Two-sided Dirac bounds for a muon bound to an exponential Sn nucleus

In the continuum in three dimensions (ħ = c = 1, unit mass), the radial Dirac equations are G′ + κG/r = (1 + E − V)F and F′ − κF/r = (1 − E + V)G, with V = −0.365[1/r − (1/r + 0.7)e^(−1.4r)]. This models a fixed nucleus with Z = 50, with rounded parameters and no other forces, and mc² is taken as 105.7 MeV. Bound the lowest level above −1 for κ = −3 (3d5/2) and κ = 2 (3d3/2). Errors are relative to the binding energy 1 − E.

Bounds are rounded outwards (lower ones down, upper ones up). Errors come from the printed numbers.

Eliminating F shows that Q = ∫[(G′ + κG/r)²/(1 + E − V) + (1 − E + V)G²] dr vanishes on an eigenfunction. Its denominator is positive for E > −1, as V ≤ 0. Completing the square with any guess y(r) for −F/G gives Q ≥ ∫(1 + y²)(L − E)G² dr, where L = V + (1 − y² + y′ − 2κy/r)/(1 + y²). So E ≥ inf L. Since Q falls as E rises, any G with Q < 0 at a trial energy under 1 puts a level below it (Talman's minimax). Averages are taken in G². From a simple start, and with coefficients from convex optimization, each step adds the term that does best and can be rounded and proved in interval arithmetic, with near ties going to the shorter formula. A few of the others, picked by rank, are compared with it, using unrounded and uncertified optima. The tables give L at a few radii, the lower bound's error, and the time to round and prove it. Errors are measured from the middle of a validated node count's interval.

Take κ = −3 (3d5/2). As V ≥ −0.365/r, E ≥ √(1 − (0.365/3)²) ≥ 0.99257101 (0.0081%).
1. With y = 0.06106, y′ + 6y/r = 0.36636/r and L ≥ 0.99257098, tightest at r ≈ 13.
A node count gives 0.9925716126 < E < 0.9925716128.
step | L(9) | L(18) | L(27) | L(40) | L(60) | error | time
1 | 0.99257196 | 0.99257100 | 0.99257102 | 0.99257103 | 0.99257104 | 0.0085% | 10 ms
G = r³ e^(−0.12r) has ⟨V⟩ ≈ −0.014599489 and ⟨0.12²/(1.9925749 − V)⟩ ≈ 0.007174340, whose sum is below −0.0074251, so E ≤ 0.9925749 (0.044%). G = r^2.99 e^(−0.122r) has ⟨V⟩ ≈ −0.01489239012 and ⟨(0.01/r + 0.122)²/(1.99257165 − V)⟩ ≈ 0.00746403142, whose sum is below −0.00742835, so E ≤ 0.99257165 (0.00050%). The Schrödinger equation gives about 0.9925992, rest mass included, which these bounds exclude even without the node count.

Take κ = 2 (3d3/2).
1. With y = −2.22/r + 0.053, y′ − 4y/r = 11.1/r² − 0.212/r and L ≥ 0.99209, tightest at r ≈ 23.
2. Adding 1/(1 + r) removes 99.6% of the error. That gain would be 97% as large with r/(25 + r²). With y = −1.882/r + 0.061293 − 0.62319/(1 + r), y′ − 4y/r = 9.41/r² − 0.245172/r + 0.62319(4 + 5r)/(r(1 + r)²) and L ≥ 0.9925143, tightest at r ≈ 22 and ∞.
3. Adding r/(25 + r²) removes 75% of the error. That gain would be 92% as large with e^(−0.1r). With y = −1.917/r + 0.061287 − 0.5701/(1 + r) − 0.01662r/(25 + r²), y′ − 4y/r = 9.585/r² − 0.245148/r + 0.5701(4 + 5r)/(r(1 + r)²) + 0.0831(15 + r²)/(25 + r²)² and L ≥ 0.99251556, tightest at r ≈ 31.
A node count gives 0.9925159893 < E < 0.9925159894.
step | L(9) | L(17) | L(27) | L(39) | L(60) | error | time
1 | 0.99652 | 0.99234 | 0.99214 | 0.99247 | 0.99295 | 5.7% | 80 ms
2 | 0.9925300 | 0.9925154 | 0.9925147 | 0.9925158 | 0.9925165 | 0.023% | 0.2 s
3 | 0.99251591 | 0.99251559 | 0.99251556 | 0.99251556 | 0.99251560 | 0.0057% | 0.6 s
G = r³ e^(−0.12r) has ⟨V⟩ ≈ −0.014599489 and ⟨(5/r − 0.12)²/(1.9925239 − V)⟩ ≈ 0.007123316, whose sum is below −0.0074761, so E ≤ 0.9925239 (0.11%). G = r^2.95 e^(−0.122r) has ⟨V⟩ ≈ −0.01509422947 and ⟨(4.95/r − 0.122)²/(1.99251602 − V)⟩ ≈ 0.00761023967, whose sum is below −0.00748398, so E ≤ 0.99251602 (0.00041%).

Without the node counts, the best bounds above put E(2) − E(−3) between −0.00593 and −0.00581 MeV, which fixes the sign of this spin–orbit splitting.